A trapped atom with Weyl spin–orbit coupling

A spin-½ particle in three continuum dimensions has H = ½p² + ½r² + 1.5σ·p, with Pauli matrices σ and ħ = m = 1. Enclose E, the second level of total angular momentum J = 1/2.

Bounds, including intermediate ones, are rounded outwards (lower ones down, upper ones up). Relative gaps and percentages come from the printed numbers.

The oscillator states (n, ℓ) in this sector have ℓ = 0 or 1, and energy 2n + ℓ + 3/2. The term in σ·p joins (n, 0) to (n, 1), with the squared element 2.25(n + 3/2), and (n, 1) to (n + 1, 0), with 2.25(n + 1). The sector is a chain with energies aᵢ and bonds bᵢ from i to i + 1:
i | n, ℓ | aᵢ | bᵢ²
0 | 0, 0 | 1.5 | 3.375
1 | 0, 1 | 2.5 | 2.25
2 | 1, 0 | 3.5 | 5.625
3 | 1, 1 | 4.5 | 4.5
4 | 2, 0 | 5.5 | 7.875
5 | 2, 1 | 6.5 | 6.75
6 | 3, 0 | 7.5 | 81/8
7 | 3, 1 | 8.5 | 9
8 | 4, 0 | 9.5 | 99/8
9 | 4, 1 | 10.5 | 11.25
10 | 5, 0 | 11.5 | 14.625
11 | 5, 1 | 12.5 | 13.5
12 | 6, 0 | 13.5 | 16.875
13 | 6, 1 | 14.5 | 15.75

Cutting the chain gives upper bounds. For lower bounds, Cauchy–Schwarz trades each bond b of the tail for shifts −w and −b²/w of its two sites. If the tail then stays above ε, there are at most as many levels below ε as negative pivots dᵢ = aᵢ − ε − bᵢ²/dᵢ₊₁.

Keep 6 sites, with w alternating between 1.4 and 1.7 from b₅ on. Site 6 becomes 7.5 − 1.7 − 6.75/1.4 ≥ 0.978, and site 7 becomes 8.5 − 1.4 − (81/8)/1.7 ≥ 1.144. Every two sites these rise by 0.39 and 0.68. At ε = 0.951:
  d₅ = 5.549 − 1.4 ≈ 4.149
  d₄ = 4.549 − 7.875/4.149 ≈ 2.6509523
  d₃ = 3.549 − 4.5/2.6509523 ≈ 1.8514968
  d₂ = 2.549 − 5.625/1.8514968 ≈ −0.4890825
  d₁ = 1.549 + 2.25/0.4890825 ≈ 6.14945
  d₀ = 0.549 − 3.375/6.14945 ≈ 0.00017
With one negative pivot, E ≥ 0.951. The plain cut at ε = 1.037 has
  d₅ = 5.463
  d₄ = 4.463 − 7.875/5.463 ≈ 3.0214843
  d₃ = 3.463 − 4.5/3.0214843 ≈ 1.9736658
  d₂ = 2.463 − 5.625/1.9736658 ≈ −0.3870266
  d₁ = 1.463 + 2.25/0.3870266 ≈ 7.2766
  d₀ = 0.463 − 3.375/7.2766 ≈ −0.00082
With two negative pivots, E ≤ 1.037.

Keep 12 sites, with w alternating between 1.3 and 1.4 from b₁₁ on. Site 12 becomes 13.5 − 1.4 − 13.5/1.3 ≥ 1.7153846, and site 13 becomes 14.5 − 1.3 − 16.875/1.4 ≥ 1.1464285. Every two sites these rise by 0.27 and 0.39. At ε = 0.9537618:
  d₁₁ = 11.5462382 − 1.3 ≈ 10.246238
  d₁₀ = 10.5462382 − 14.625/10.246238 ≈ 9.1188851
  d₉ = 9.5462382 − 11.25/9.1188851 ≈ 8.31253475
  d₈ = 8.5462382 − (99/8)/8.31253475 ≈ 7.05752262
  d₇ = 7.5462382 − 9/7.05752262 ≈ 6.27100318
  d₆ = 6.5462382 − (81/8)/6.27100318 ≈ 4.93166399
  d₅ = 5.5462382 − 6.75/4.93166399 ≈ 4.17753181
  d₄ = 4.5462382 − 7.875/4.17753181 ≈ 2.66115381
  d₃ = 3.5462382 − 4.5/2.66115381 ≈ 1.85524237
  d₂ = 2.5462382 − 5.625/1.85524237 ≈ −0.485710666
  d₁ = 1.5462382 + 2.25/0.485710666 ≈ 6.1786257
  d₀ = 0.5462382 − 3.375/6.1786257 ≈ 0.00000022
With one negative pivot, E ≥ 0.9537618. The plain cut at ε = 0.9537660 has
  d₁₁ = 11.546234
  d₁₀ = 10.546234 − 14.625/11.546234 ≈ 9.27958723
  d₉ = 9.546234 − 11.25/9.27958723 ≈ 8.333895593
  d₈ = 8.546234 − (99/8)/8.333895593 ≈ 7.0613341879
  d₇ = 7.546234 − 9/7.0613341879 ≈ 6.27168732645
  d₆ = 6.546234 − (81/8)/6.27168732645 ≈ 4.93183591652
  d₅ = 5.546234 − 6.75/4.93183591652 ≈ 4.17757532719
  d₄ = 4.546234 − 7.875/4.17757532719 ≈ 2.6611692475
  d₃ = 3.546234 − 4.5/2.6611692475 ≈ 1.8552479779
  d₂ = 2.546234 − 5.625/1.8552479779 ≈ −0.4857057013
  d₁ = 1.546234 + 2.25/0.4857057013 ≈ 6.178668814
  d₀ = 0.546234 − 3.375/6.178668814 ≈ −0.00000016
With two negative pivots, E ≤ 0.9537660.

In exact arithmetic, with gaps relative to the oscillator energy 1:
sites | first w | lower | upper | relative gap | seconds
2 | 1.7 | 0.0 | 4.0 | 4.0 | 0.03
3 | 2.8 | 0.4 | 2.7 | 2.3 | 0.03
4 | 1.8 | 0.89 | 1.56 | 0.67 | 0.03
5 | 2 | 0.92 | 1.21 | 0.29 | 0.03
6 | 1.4 | 0.951 | 1.037 | 0.086 | 0.03
8 | 1.3 | 0.9536 | 0.9597 | 0.0061 | 0.03
10 | 1.3 | 0.95374 | 0.95397 | 2.3e-4 | 0.04
12 | 1.3 | 0.9537618 | 0.9537660 | 4.2e-6 | 0.04
15 | 1.4 | 0.9537621799 | 0.9537621849 | 5.0e-9 | 0.04

The eigenstate's weights on sites 0 to 11 are about 0.21167, 0.01871, 0.17848, 0.29168, 0.18534, 0.08363, 0.02321, 0.00598, 0.00108, 1.9e-4, 2.6e-5 and 3.6e-6 (uncertified). Second-order perturbation theory from site 1 gives 2.5 + 3.375/1 − 2.25/1 ≈ 3.625, which is above the best upper bound by 267% of 1.

The lowest level at four values of J:
J | without σ·p | lower | upper
1/2 | 1.5 | −0.31786 | −0.31785
3/2 | 2.5 | 0.18053 | 0.18054
5/2 | 3.5 | 0.76552 | 0.76553
7/2 | 4.5 | 1.40324 | 1.40325
Of these, J = 1/2 is the lowest.